Temple's bound for LiHe⁴⁺ as a diatomic

Nuclei 1,2, of charges 3, 2, are fixed on the z axis at 0 and 3. An electron in ℝ³, at distances r₁, r₂ from them, has H = −½Δ − 3/r₁ − 2/r₂ in atomic units. We enclose its ground energy E from a trial function's mean ⟨H⟩ and variance σ².

Bounds are rounded outwards (lower ones down, upper ones up), and gaps come from the printed numbers. Each basis's ⟨H⟩ and Eckart's numerator are rounded up, and ρ and Eckart's denominator down.

The point group is C∞v, and no two sites are equivalent. The distances, which the sums use unrounded, are
site | to 1 | to 2 | others' charge/distance, summed | ⟨H⟩ in its 1s orbital
1 | 0 | 3 | 0.667 | −5.17
2 | 3 | 0 | 1.00 | −3.00

The ground state has no node, so the group leaves it unchanged, and all trial functions below are invariant too. If ρ is at most the next level of that symmetry, then ⟨(H−E)(H−ρ)⟩ ≥ 0, so E ≥ ⟨H⟩ − σ²/(ρ − ⟨H⟩) once ⟨H⟩ < ρ. Birman–Schwinger with N Sturmian shells on each of the 2 sites and a bounded tail certifies these floors under the first three such levels:
N | lowest | second | third | time
2 | −6.73 | −4.51 | −2.43 | 10 ms
4 | −5.79 | −3.43 | −2.13 | 8 ms
6 | −5.44 | −3.17 | −2.03 | 10 ms
8 | −5.32 | −3.09 | −1.99 | 10 ms
12 | −5.23 | −3.05 | −1.96 | 40 ms
20 | −5.185 | −3.026 | −1.944 | 0.2 s
So take ρ = −3.03.

As a first trial function u, add up
2e^(−0.8r₁²) + 10e^(−4r₁²) + 8e^(−25r₁²).
With T = −½Δ and V = T − H, normalized u has ⟨T⟩ = 4.67, ⟨V⟩ = 9.78, ‖Tu‖² = 77.6, 2⟨Tu,Vu⟩ = 201.0 and ⟨V²⟩ = 170.0. So ⟨H⟩ is in [−5.11, −5.10] and σ² = ‖Hu‖² − ⟨H⟩² ≈ 77.6 − 201.0 + 170.0 − 26.1, from unrounded integrals, is at most 20.6, which gives E ≥ −5.11 − 20.6/2.07 ≥ −15.1.

Now give each site Gaussians with exponents 0.2×2.5ʲ, j = 0–31 for s, 1–10 for p, 1–6 for d and 2–4 for f, and keep their combinations of that symmetry; the interval integrals take 0.5 s. Temple uses the Ritz vector, and Lehmann's bound is Temple's maximized over the basis, which grows in j or in angular momentum, whichever gives the smaller σ². The split is the percentage of σ² within 0.04 of a site, from 0.04 to 0.4, and beyond 0.4 (uncertified).
basis | size | ⟨H⟩ | σ² ≤ | split | Temple | Lehmann | its gap/(−E)
s, j≤3 | 8 | −4.731 | 20.0 | 38/54/8 | −16.49 | −12.41 | 149%
s, j≤6 | 14 | −5.153 | 15.2 | 87/13/<1 | −12.32 | −9.57 | 85%
s, j≤10 | 22 | −5.166 | 3.07 | 99/1/<1 | −6.61 | −6.37 | 23%
s, j≤15 | 32 | −5.166 | 0.327 | 98/<1/2 | −5.32 | −5.32 | 3.0%
s, j≤20 | 42 | −5.1667 | 0.0387 | 84/2/14 | −5.185 | −5.185 | 0.35%
s, j≤25 | 52 | −5.16671 | 0.00941 | 35/6/59 | −5.1712 | −5.1710 | 0.083%
sp, j≤25 | 72 | −5.16807 | 0.00396 | 83/1/16 | −5.1700 | −5.1699 | 0.035%
sp, j≤31 | 84 | −5.168073 | 0.000892 | 25/6/69 | −5.16850 | −5.16845 | 0.0073%
spd, j≤31 | 96 | −5.168136 | 0.000525 | 42/8/50 | −5.16839 | −5.16837 | 0.0045%
spdf, j≤31 | 102 | −5.168143 | 0.000472 | 47/8/45 | −5.16837 | −5.16835 | 0.0040%
In the last row Temple's bound is 0.000472/2.14 ≈ 0.00022 under ⟨H⟩, and beats the Sturmian floor −5.185.

Raising the top exponent from 1907 to 186265 divides σ² by 9.4 and lifts Temple's bound by 1.3, while the unrounded ⟨H⟩ moves by 6×10⁻⁵. A missing cusp costs variance in proportion to (charge × ψ)² at the site. The best ψ has |ψ| = 2.9 at {1} and |ψ| = 0.0039 at {2}, which, counting every site, predicts shares of 100% and <1%; within 0.04 of the sites, the row s, j≤10 has 100% and <1%. In the row s, j≤6, Lehmann's vector cuts Temple's error, measured from −5.168143, 1.6-fold although only 83% of it is the wanted state; 3% is the last row's second Ritz state, at −3.02.

Leaving out some of the 102 functions moves the two unrounded bounds as follows:
left out | ⟨H⟩ rises by | Lehmann falls by
j>10 | 6.1×10⁻⁵ | 1.2
exponents up to 0.5 | 0.0050 | 0.0057
p | 0.0013 | 0.0011
d | 6.1×10⁻⁵ | 9.1×10⁻⁵
f | 6.6×10⁻⁶ | 1.4×10⁻⁵
those on {1} | 2.1 | no bound is left
those on {2} | 1.1×10⁻⁵ | 9.0×10⁻⁶

With ρ = −4.51 from N = 2, Temple's last gap would be 0.00072 in place of 0.00022. Lehmann's method with two levels under ρ = −1.95 gives E ≥ −5.16828. Its floor for the second level of this symmetry, with the second Ritz value, puts that level in [−3.01908, −3.01880], which is [2.14906, 2.14948] above E. By Eckart's inequality, at most (⟨H⟩ − E)/(ρ − E) ≤ 0.00014/2.13 ≤ 6.6×10⁻⁵ of the last Ritz vector's squared norm lies outside the true state. Altogether −5.16828 ≤ E ≤ −5.168143.